A moment hierarchy for spins 1 on a cuboctahedron

All 12 sites have spin s = 1. H = Σ J Sᵢ·Sⱼ over 24 bonds:
J = 1 on the path 1–2–…–12, 1–3, 1–6, 1–7, 2–8, 2–9, 3–5, 4–9, 4–10, 5–11, 6–11, 7–12, 8–12, 10–12
It has 531,441 states and 48 site symmetries. Enclose its ground-state energy E₀.

Bounds are rounded outwards (lower ones down, upper ones up). Gaps and percentages come from the printed bounds.

Luttinger–Tisza. The matrix J has det(x − J) = x³(x + 2)⁵(x − 2)³(x − 4). Its lowest eigenvalue is −2 (5-fold), so J + μ ⪰ 0 for μ = 2. Then H + ½Σ μSᵢ² is a sum of squares, and E₀ ≥ −½Σ μ s(s+1) = −½(12×2×2) ≥ −24.000. With s² instead, unentangled states have ⟨H⟩ ≥ −12.000.

Or split H into solvable pieces and their symmetry images, and add up the minima. S(A) sums the spins on the sites A:
  0.5 S(1,2,3)² ≥ 0 [8 images]
Subtract the squares' s(s+1) terms, 12×2 = 24. So E₀ ≥ −24.

From above, couple spins of sizes a and b to c (a ⊗ b → c), step by step. In a coupled state Sᵢ acts as gᵢS(A) (projection theorem), with g = 1 at first. Joining A to B adds the energy K times the product S(A)·S(B), where K = Σ J gᵢgⱼ over the bonds between them:
  Align S(2,7) to 2: g = 1/2.
  Align S(9,12) to 2: g = 1/2.
  S₃ with S₄, 1 ⊗ 1 → 0: product (0 − 2 − 2)/2 = −2, K = 1, energy −2.
  S₅ with S₁₁, 1 ⊗ 1 → 1: product (2 − 2 − 2)/2 = −1, K = 1, energy −1; g scales by 1/2 and 1/2.
  S₁ with S(2,7), 1 ⊗ 2 → 1: product (2 − 2 − 6)/2 = −3, K = 2×1×(1/2) = 1, energy −3; g scales by (2 − 3)/2 = −1/2 and 3/2.
  S(9,12) with S₁₀, 2 ⊗ 1 → 1: product (2 − 6 − 2)/2 = −3, K = 2×1×(1/2) = 1, energy −3; g scales by (6 − 3)/2 = 3/2 and −1/2.
  S(1,2,7) with S₈, 1 ⊗ 1 → 1: product (2 − 2 − 2)/2 = −1, K = 2×1×(3/4) = 1.5, energy −1.5; g scales by 1/2 and 1/2.
  S(1,2,7,8) with S(9,10,12), 1 ⊗ 1 → 0: product (0 − 2 − 2)/2 = −2, K = 2×1×(3/8)×(3/4) + 2×1×(1/2)×(3/4) = 1.3125, energy −2.625.
  S(5,11) with S₆, 1 ⊗ 1 → 0: product (0 − 2 − 2)/2 = −2, K = 2×1×(1/2) = 1, energy −2.
So E₀ ≤ −2×2 − 1 − 2×3 − 1.5 − 2.625 = −15.125, with S = 0.

Matrix-product states of spin 0 keeping 10, 30, 100 and 141 multiplets (1 s) certify E₀ ≤ −17.250, −17.590, −17.620 and −17.620. From below, minimize ⟨H⟩ over moments that obey ⟨O†O⟩ ≥ 0 for O in a growing span of operators, and two commutator conditions that any ground state meets. Quadratics are Sᵢ·Sⱼ, Sᵢ×Sⱼ and the symmetric traceless tensors SᵢᵃSⱼᵇ (also with i = j). Gaps are relative to the best trial energy, −17.620:
  the identity and the 12 spins, which is Luttinger–Tisza with the best μ (4 moments, <0.1 s): E₀ ≥ −24.000, gap 36%
  + quadratics on the 24 bonds (39 moments, 0.1 s): E₀ ≥ −19.292, gap 9.5%
  + quadratics on 60 pairs within distance 2 (73 moments, 0.2 s): E₀ ≥ −19.129, gap 8.6%
  + quadratics on all 66 pairs (73 moments, 0.4 s): E₀ ≥ −19.047, gap 8.1%
  + ⟨[H, Sᵢ·Sⱼ×Sₖ]⟩ = 0 (73 moments, 0.1 s): E₀ ≥ −19.043, gap 8.1%
  + ⟨[O†, [H, O]]⟩ ≥ 0 (73 moments, 0.4 s): E₀ ≥ −18.695, gap 6.1%
  + Sᵢ(Sⱼ·Sₖ) and Sᵢ·Sⱼ×Sₖ on connected sites (476 moments, 1 s): E₀ ≥ −18.171, gap 3.1%
So −1.5143 ≤ E₀/12 ≤ −1.4683. Entanglement gains at least −12 + 17.62 = 5.62, and the enclosure's width, 0.551, is 9.8% of that.

The quadratics gain 4.953 in reaching −19.047. That bound falls to −19.462 (8% of the gain lost) without Sᵢ·Sⱼ, falls to −22.301 (66% of the gain lost) without Sᵢ×Sⱼ and falls to −19.174 (3% of the gain lost) without the tensors.

Uncertified mean ⟨Sᵢ·Sⱼ⟩ in the last relaxation (trial state in brackets):
  distance 1: −0.757 (−0.734) on 24 pairs like 1–2
  distance 2: 0.104 (−0.043) on 24 pairs like 1–4, 0.409 (0.514) on 12 pairs like 1–5
  distance 3: −0.205 (0.078) on 6 pairs like 1–10
The pieces' gap of 36% arises as the trial state's unrounded correlations give 0.5 S(1,2,3)² ≈ 0.80 against 0.

With ⟨H⟩ at most the trial energy, quadratics and commutators certify that in any ground state ⟨Sᵢ·Sⱼ⟩, averaged over the 24 pairs like 1–4, is in [−0.396, 0.503], which leaves its sign open. Likewise S(S+1) ≤ 5, so the total spin is at most 1.